How much frustration a ferromagnet on a bond-depleted face-centred cubic lattice survives, J = (−1, −1, J₃, −1)

Spins 1/2 sit on an infinite face-centred cubic lattice with 1/6 of its bonds removed. Its 3D cell has four sites (A1 to A4), and A2(−1,0,0) is A2 shifted by (−1,0,0) cells. Each cell's 20 bonds form four symmetry classes:
class 1, J₁ = −1: A1–A2(−1,0,0), A1–A2(0,−1,0), A1–A3, A1–A3(1,1,0), A2–A4, A2–A4(1,1,0), A3–A4(−1,0,1), A3–A4(0,−1,1) (making separate nets)
class 2, J₂ = −1: A1–A2, A1–A3(0,1,0), A2–A4(0,1,0), A3–A4(0,0,1) (making chains)
class 3, J₃ > 0: A1–A1(0,1,0), A2–A2(1,0,0), A3–A3(1,0,0), A4–A4(0,1,0) (making chains)
class 4, J₄ = −1: A1–A1(1,0,0), A2–A2(0,1,0), A3–A3(0,1,0), A4–A4(1,0,0) (making chains)
H = Σ J Sᵢ·Sⱼ counts each bond once, with ħ = 1. Bound J₃*, the largest J₃ at which the fully polarized state is a ground state.

Bounds are rounded outwards (lower ones down, upper ones up). Gaps and percentages come from the printed bounds.

Let p₁, p₂, p₃, p₄ average the singlet projector Π = 1/4 − S·S by class. A cell's energy exceeds the polarized state's by 8p₁ + 4p₂ − 4J₃p₃ + 4p₄. Three spins obey aΠ₁₂ + bΠ₂₃ ≥ Π₁₃/(1/a + 1/b) for a, b > 0, like conductances in series. The path A1–A3(0,1,0)–A1(0,1,0) spans a class-3 bond. Sharing each ferromagnetic coupling among that path's symmetry copies gives 2 to its one class-1 bond and 1 to its one class-2 bond. So J₃* ≥ 1/(1/2 + 1) = 2/3.

To test a magnon, tilt the spins by small angles proportional to u = 5, 1, −1, −5 on A1, A2, A3, A4, changing sign with each step along the second axis. A bond's Π is then proportional to (Δu)², and by class Σ(Δu)² is 4 × 4² + 4 × 6² = 208, 4 × 4² = 64, 2 × 10² = 200 and 2 × 2² = 8. So J₃* ≤ (208 + 64 + 8)/200 = 7/5 = 1.4.

Each of these optimized states lies below the polarized one for J₃ over its entry, by interval arithmetic.
state | J₃* ≤
16 unentangled spins, repeated by (2,0,0) (0,2,0) (0,0,1), with p₃ = 0.48 | 1.401
one 16-site cluster, repeated by (2,0,0) (0,2,0) (0,0,1), with p₃ = 0.56 | 1.275
one 16-site cluster joined by four 4-site gates, repeated by (2,0,0) (0,2,0) (0,0,1), with p₃ = 0.63 | 1.194
A search for compact bound states of two, three or four magnons found none that beats one magnon.

Spread the coefficients of 8p₁ + 4p₂ − 4J₃p₃ + 4p₄ over a cluster to make an operator W, perhaps with added terms whose weights cancel over equivalent places. If W ≥ 0, then summing its symmetry copies shows that no state lies below the polarized one, so J₃* ≥ J₃. Here are six of 50 clusters tried with tuned weights, each the best trade-off of bound and simplicity in its size range, except V, picked as a weaker contrast:
I, a square with two of its 24 neighbours: A1, A3, A3(1,0,0), A1(1,0,0), A1(0,−1,0), A2(0,−1,0)
II, a square with three of its 24 neighbours: A1, A3, A3(1,0,0), A1(1,0,0), A1(0,−1,0), A3(1,1,0), A2(0,−1,0)
III, a square with seven of its 24 neighbours: A1, A3, A3(1,0,0), A1(1,0,0), A1(0,−1,0), A3(1,1,0), A1(1,−1,0), A2(0,−1,0), A3(0,1,0), A4(0,0,1), A1(0,1,0)
IV, a triangle with ten of its 19 neighbours: A1, A2, A1(1,0,0), A2(0,−1,0), A1(0,−1,0), A1(1,−1,0), A3(1,0,0), A3(1,1,0), A2(1,−1,0), A2(1,0,0), A1(1,1,0), A1(0,1,0), A2(0,1,0)
V, a class-3 bond with eleven of its 16 neighbours: A1, A1(0,1,0), A1(0,2,0), A2, A3(0,1,0), A2(−1,0,0), A3(1,1,0), A1(1,0,0), A1(−1,0,0), A2(0,1,0), A3(0,2,0), A2(−1,1,0), A3(1,2,0)
VI, a triangle with eleven of its 19 neighbours: A1, A2, A1(1,0,0), A2(0,−1,0), A1(0,−1,0), A1(1,−1,0), A3(1,0,0), A3(1,1,0), A2(1,−1,0), A2(1,0,0), A1(1,1,0), A1(0,1,0), A2(0,1,0), A3
The table has the best J₃ at which a search by Newton's method certified each, to 0.001, with the number of free weights in brackets.
cluster | sites | equal weights | tuned weights | added pair terms | added four-site terms | gap relative to 1.194 | seconds
I | 6 | 0.747 | 0.819 (5) | 0.831 (6) | 0.832 (7) | 30% | 0.3
II | 7 | 0.645 | 0.841 (8) | 0.846 (11) | 0.846 (30) | 29% | 0.4
III | 11 | 0.575 | 0.889 (20) | 0.967 (36) | not run | 19% | 8
IV | 13 | 0.800 | 0.957 (27) | 0.986 (55) | not run | 17% | 47
V | 13 | 0.687 | 0.882 (11) | 0.944 (22) | not run | 21% | 14
VI | 14 | 0.825 | 0.967 (30) | 0.990 (65) | not run | 17% | 47

At J₃ = 0.88, number the sites of V from 1 to 13 and share out these weights evenly:
Π, class 1, total 8: 1.81 over 1–6, 1–7; 2.33 over 2–4, 2–5; 2.49 over 2–12, 2–13; 1.32 over 3–10, 3–11; 0.05 over 4–8, 5–9
Π, class 2, total 4: 1.95 over 1–4, 1–5; 2.12 over 2–10, 2–11; −0.07 over 6–9, 7–8
Π, class 3, total −3.52: −1.49 over 1–2; −0.75 over 2–3; −0.58 over 4–6, 5–7; −0.7 over 10–12, 11–13
Π, class 4, total 4: 1.49 over 1–8, 1–9; 0.77 over 4–10, 5–11; 1.74 over 6–12, 7–13
Interval Cholesky factorization proves W ≥ 0.0042 outside the polarized multiplet, where it vanishes, so J₃* ≥ 0.88. The table's 0.882 comes from a separate certificate at that J₃, with the weights tuned to seven decimals.

The best lower bound is the table's entry for VI with added pair terms, whose certificate isn't printed. So 0.990 ≤ J₃* ≤ 1.194. Cluster VI closes 61% of the distance from 2/3 to 1.194. The softest single magnon found would put the threshold at 1.400, which the state of one 16-site cluster joined by four 4-site gates proves too high by at least 0.206.